Weighted clusters for the spin-1/2 ring-exchange model on the stacked ruby lattice, J = (1, 1, 1), K = 0.3

Spins 1/2 sit on the infinite stacked ruby lattice (identical layers directly above each other). Its 3D cell has six sites (A1 to A6), and A4(0,1,0) is A4 shifted by (0,1,0) cells. Each cell's 18 bonds form three symmetry classes:
class 1, J₁ = 1: A1–A3, A1–A6, A2–A4, A2–A5, A3–A6, A4–A5 (in a layer, making triangles)
class 2, J₂ = 1: A1–A2, A1–A4(0,1,0), A2–A3(−1,0,0), A3–A5(0,1,0), A4–A6(−1,0,0), A5–A6 (in a layer, making hexagons)
class 3, J₃ = 1: A1–A1(0,0,1), A2–A2(0,0,1), A3–A3(0,0,1), A4–A4(0,0,1), A5–A5(0,0,1), A6–A6(0,0,1) (between layers, making chains)
H = Σ J Sᵢ·Sⱼ + K Σ R counts each bond once, with K = 0.3 and ħ = 1. Each cell has a term R on the rings A1–A2–A5–A6, A1–A3–A5(0,1,0)–A4(0,1,0) and A2–A3(−1,0,0)–A6(−1,0,0)–A4. It is the cyclic permutation of the four spins plus its inverse. Bound the ground-state energy per site, e.

Bounds are rounded outwards (lower ones down, upper ones up). Gaps and percentages come from the printed numbers.

Let c₁, c₂, c₃ be the means of ⟨S·S⟩ over each class and r that of ⟨R⟩ over the rings. Then e = c₁ + c₂ + c₃ + 0.15 r. One bond has S·S = −3/4, 1/4 at total spin 0, 1, with levels −0.75, 0.25. R lies between −2 and 2. Term by term, e ≥ −3 × 0.75 − (1/2) × 0.6 = −2.5500.

Any state bounds e from above. These repeat a unit along the given cell vectors, perhaps with commuting or disjoint gates on top, so that interval arithmetic can evaluate them on the infinite lattice.
optimized unit | repeated by | e ≤
24 unentangled spins | (1,0,1) (1,−2,0) (0,0,2) | −0.6090
two 12-site clusters | (1,0,1) (1,−2,0) (0,0,2) | −0.6961
two 12-site clusters joined by four 4-site, two 3-site and one 2-site gate | (1,0,1) (1,−2,0) (0,0,2) | −0.7421

For Anderson's cluster bound, spread one cell's total couplings, 6 for c₁, 6 for c₂, 6 for c₃ and 0.9 for r, over the matching terms in a cluster, to make an operator W. Averaged over its symmetry copies, ⟨W⟩ = 6e in the ground state, so e ≥ λ/6 for its lowest eigenvalue λ. The weights can be tuned, and other terms added with weights that cancel over equivalent places, since neither changes that average. These are five of 37 clusters tried with tuned weights, each the best trade-off of bound and simplicity in its size range, except III, picked as a weaker contrast:
I, A1 with its six neighbours and one further site: A1, A6, A3, A4(0,1,0), A2, A1(0,0,1), A1(0,0,−1), A5
II, A1 with its six neighbours and two further sites: A1, A3, A6, A1(0,0,1), A1(0,0,−1), A2, A4(0,1,0), A5, A5(0,1,0)
III, a square with eight of its 16 neighbours: A1, A2, A2(0,0,1), A1(0,0,1), A5, A6, A5(0,0,1), A6(0,0,1), A3, A4, A3(0,0,1), A4(0,0,1)
IV, a class-1 bond with its nine neighbours and two further sites: A1, A3, A6, A4(0,1,0), A5(0,1,0), A2, A2(1,0,0), A5, A4(1,0,0), A1(0,0,1), A1(0,0,−1), A3(0,0,1), A3(0,0,−1)
V, a class-1 triangle with its twelve neighbours: A1, A3, A6, A1(0,0,1), A1(0,0,−1), A3(0,0,1), A3(0,0,−1), A6(0,0,1), A6(0,0,−1), A2, A5, A2(1,0,0), A4(1,0,0), A4(0,1,0), A5(0,1,0)

The table has certified lower bounds on e, with the number of free weights in brackets. The gap is from a row's best bound to the best trial state's energy, relative to 0.7796, that state's depth below the infinite-temperature energy 0.0375.
cluster | sites | bonds by class | equal weights | tuned weights | added pair terms | added four-site terms | gap | seconds
I | 8 | 4+3+2 | −1.1685 | −0.9907 (5) | −0.9631 (11) | −0.9307 (45) | 24% | 0.3
II | 9 | 5+4+2 | −1.1652 | −0.9318 (3) | −0.9311 (5) | −0.9178 (11) | 23% | 0.2
III | 12 | 12+4+6 | −1.1645 | −1.0966 (2) | −1.0963 (3) | −1.0920 (12) | 45% | 0.8
IV | 13 | 8+6+4 | −1.1216 | −0.9108 (7) | −0.9070 (19) | not run | 21% | 2
V | 15 | 12+6+6 | −0.9959 | −0.9025 (2) | none free | not run | 21% | 7
On V, tuned weights close 37% of the gap from −0.9959 and added pair terms none. The 9 sites of II beat the 12 of III by 0.1742.

Number the sites of V from 1 to 15. Each row's terms share its weight evenly.
for | terms | equal weight | mean in a ground state of that W | tuned weight
c₁ | 1–2, 1–3, 2–3 | 1.5 | −0.084 | 5.7
c₁ | 4–6, 4–8, 5–7, 5–9, 6–8, 7–9 | 3 | −0.182 | 0.5
c₁ | 10–11, 12–13, 14–15 | 1.5 | −0.521 | −0.2
c₂ | 1–10, 1–14, 2–12, 2–15, 3–11, 3–13 | 6 | −0.269 | 6
c₃ | 1–4, 1–5, 2–6, 2–7, 3–8, 3–9 | 6 | −0.391 | 6
r | 1–2–15–14, 1–10–11–3, 12–2–3–13 | 0.9 | −0.627 | 0.9
Equal weights let c₁ be −0.521 on 10–11 but −0.084 on the equivalent 1–2. Tuning gives these two terms the weights −0.067 and 1.9, and both means become −0.164 in a mixture of the tuned W's lowest states. For total Sᶻ = 1/2, 3/2, 5/2, 7/2, 9/2, W's lowest levels are −5.4153, −5.3509, −5.2327, −5.0620, −4.8076, and no other sector goes below the least of them. With these rounded weights, interval Cholesky factorization proves W ≥ −5.4153, so e ≥ −0.9026. The table's −0.9025 comes from a separate certificate, with the weights tuned to seven decimals.

The best lower bound is the table's entry for V with tuned weights, whose certificate isn't printed. So −0.9025 ≤ e ≤ −0.7421, which is 0.1331 to 0.2935 below the unentangled state's −0.6090. Diagonalizing 18 sites with periods (1,0,1) (1,−1,−1) (0,0,3) gives an uncertified −0.7197, which the upper bound rules out for the infinite lattice.
uncertified mean | optimum of cluster V | best trial state | difference × coefficient in e
c₁ | −0.1639 | −0.1437 | 0.0202
c₂ | −0.3124 | −0.2682 | 0.0442
c₃ | −0.3521 | −0.3190 | 0.0331
r | −0.4939 | −0.0751 | 0.0628
The last column adds up to 0.1603, which differs from cluster V's gap of 0.1604 owing to rounding.

Retuning cluster IV, without added terms, at other values of K gives these bounds, beside its uncertified means:
K | e ≥ | c₁ | c₂ | c₃ | r
−0.3 | −0.9387 | −0.18 | −0.36 | −0.31 | 0.59
−0.1 | −0.8917 | −0.18 | −0.36 | −0.34 | 0.33
0.1 | −0.8780 | −0.17 | −0.34 | −0.36 | −0.08
0.5 | −0.9852 | −0.19 | −0.27 | −0.31 | −0.89
0.7 | −1.0837 | −0.19 | −0.25 | −0.27 | −1.07
1.1 | −1.3121 | −0.20 | −0.24 | −0.22 | −1.19
Used as a trial state at another K, the original ground state has energy e + (0.5 r)(K − 0.3), which can't be below that row's bound. Since e ≤ −0.7421, K = 1.1 gives r ≥ (−1.3121 + 0.7421)/0.4 ≥ −1.425 and K = −0.3 gives r ≤ (−0.9387 + 0.7421)/(−0.3) ≤ 0.656.